Anisotropic two-photon Rabi model: which of two sectors lies lower

A doublet (σz = ±1, σ₊ = σ₋† = |↑⟩⟨↓|) couples to an untruncated oscillator a. In units of a's quantum,
H = a†a + 0.25σz + 0.4(a²σ₊ + a†²σ₋) + 0.2(a†²σ₊ + a²σ₋).
E₁ is the lowest energy among the states that H connects to |0,↑⟩ (no quanta), and E₂ the same for |1,↓⟩. Enclose E₂ − E₁.

Bounds are rounded outwards (lower ones down, upper ones up), and pivots are rounded down. Gaps come from the printed numbers.

First sector. a²σ₋ annihilates |0,↑⟩, and a†²σ₋ and a†²σ₊ alternately generate |0,↑⟩, |2,↓⟩, |4,↑⟩, |6,↓⟩, |8,↑⟩, …. In this chain d(n) = ⟨n|H|n⟩ and β(n) = ⟨n−1|H|n⟩², counting sites from 0.
|4j,↑⟩: d(2j) = 4j + 0.25, β(2j) = 0.04(4j)(4j−1).
|4j+2,↓⟩: d(2j+1) = (4j+2) − 0.25 = 4j + 1.75, β(2j+1) = 0.16(4j+2)(4j+1).
Thus d = 0.25, 1.75, 4.25, 5.75, 8.25, 9.75, 12.25, 13.75, … and β = 0, 0.32, 0.48, 4.8, 2.24, 14.4, 5.28, 29.12, ….

Second sector. a²σ₊ annihilates |1,↓⟩, and a†²σ₊ and a†²σ₋ alternately generate |1,↓⟩, |3,↑⟩, |5,↓⟩, |7,↑⟩, |9,↓⟩, ….
|4j+1,↓⟩: d(2j) = (4j+1) − 0.25 = 4j + 0.75, β(2j) = 0.16(4j+1)(4j).
|4j+3,↑⟩: d(2j+1) = (4j+3) + 0.25 = 4j + 3.25, β(2j+1) = 0.04(4j+3)(4j+2).
Thus d = 0.75, 3.25, 4.75, 7.25, 8.75, 11.25, 12.75, 15.25, … and β = 0, 0.24, 3.2, 1.68, 11.52, 4.4, 24.96, 8.4, ….

In the first sector, ψ = (50, −18, 4, −1) has Σψ² = 2841 and Σdψ² = 625 + 567 + 68 + 5.75 = 1265.75, and the links subtract 2(900√0.32 + 72√0.48 + 4√4.8) ≥ 1135.5, so ⟨H⟩ ≤ (1265.75 − 1135.5)/2841 ≤ 0.046. For any weight q > 0, a link can lower the energy by at most qψ(n)² + (β/q)ψ(n−1)², by a completed square. So H ≥ diag R, with R(n) = d(n) − q(n) − β(n+1)/q(n+1) and q(0) = 0. In the second sector, q(2j) = 0.64(4j+1) and q(2j+1) = 0.64(4j+3) give, for n ≥ 1,
R(2j) = 4j + 0.75 − 0.64(4j+1) − 0.0625(4j+2) = 1.19j − 0.015,
R(2j+1) = 4j + 3.25 − 0.64(4j+3) − 0.25(4j+4) = 0.44j + 0.33.
Beyond site 3, R(n) ≥ R(5) = 1.21 ≥ x = 0.614, so there the pivots of H − x, eliminated inwards by p(n) = d(n) − x − β(n+1)/p(n+1), are at least q(n). From q(4) = 5.76, rounding down:
p(3): 6.636 − 11.52/5.76 → 4.636
p(2): 4.136 − 1.68/4.636 → 3.773
p(1): 2.636 − 3.2/3.773 → 1.787
p(0): 0.136 − 0.24/1.787 → 0.001
All are positive, so E₂ ≥ 0.614 > 0.046 ≥ E₁.

Conversely, for E₂, ψ = (50, −14, 6, −1) has Σψ² = 2733 and Σdψ² = 1875 + 637 + 171 + 7.25 = 2690.25, and the links subtract 2(700√0.24 + 84√3.2 + 6√1.68) ≥ 1001.9, so ⟨H⟩ ≤ (2690.25 − 1001.9)/2733 ≤ 0.618. For E₁, q(2j) = 0.64(4j) and q(2j+1) = 0.64(4j+2) give
R(2j) = 4j + 0.25 − 0.64(4j) − 0.25(4j+1) = 0.44j,
R(2j+1) = 4j + 1.75 − 0.64(4j+2) − 0.0625(4j+3) = 1.19j + 0.2825.
Beyond site 3, R(n) ≥ R(4) = 0.88 ≥ x = 0.043, and from q(4) = 5.12:
p(3): 5.707 − 2.24/5.12 → 5.269
p(2): 4.207 − 4.8/5.269 → 3.296
p(1): 1.707 − 0.48/3.296 → 1.561
p(0): 0.207 − 0.32/1.561 → 0.002
Hence 0.568 ≤ E₂ − E₁ ≤ 0.618 − 0.043 = 0.575.

With more digits, and the two gaps' sum relative to the splitting of about 0.571:
last site kept | E₁ | E₂ | both gaps/splitting | decided | time
1 | [0.039, 0.061] | [0.604, 0.658] | 0.13 | yes | 7 ms
2 | [0.0428, 0.0485] | [0.6154, 0.6206] | 0.019 | yes | 7 ms
3 | [0.04480, 0.04516] | [0.6156, 0.6173] | 0.0036 | yes | 6 ms
4 | [0.044856, 0.044943] | [0.61612, 0.61624] | 3.6e-4 | yes | 7 ms
5 | [0.0448880, 0.0448929] | [0.616137, 0.616169] | 6.5e-5 | yes | 9 ms
So 0.571244 ≤ E₂ − E₁ ≤ 0.571281 from the last row, against 0.5 without the coupling. The last row's upper states have ⟨a†a⟩ ≈ 0.257 and ⟨σz⟩ ≈ 0.767, against ⟨a†a⟩ ≈ 1.20 and ⟨σz⟩ ≈ −0.861 (uncertified).

With the couplings scaled by λ:
λ | E₂ − E₁
0.25 | [0.507, 0.508]
0.5 | [0.526, 0.527]
0.75 | [0.552, 0.553]
1 | [0.571, 0.572]
1.25 | [0.552, 0.553]
1.5 | [0.411, 0.412]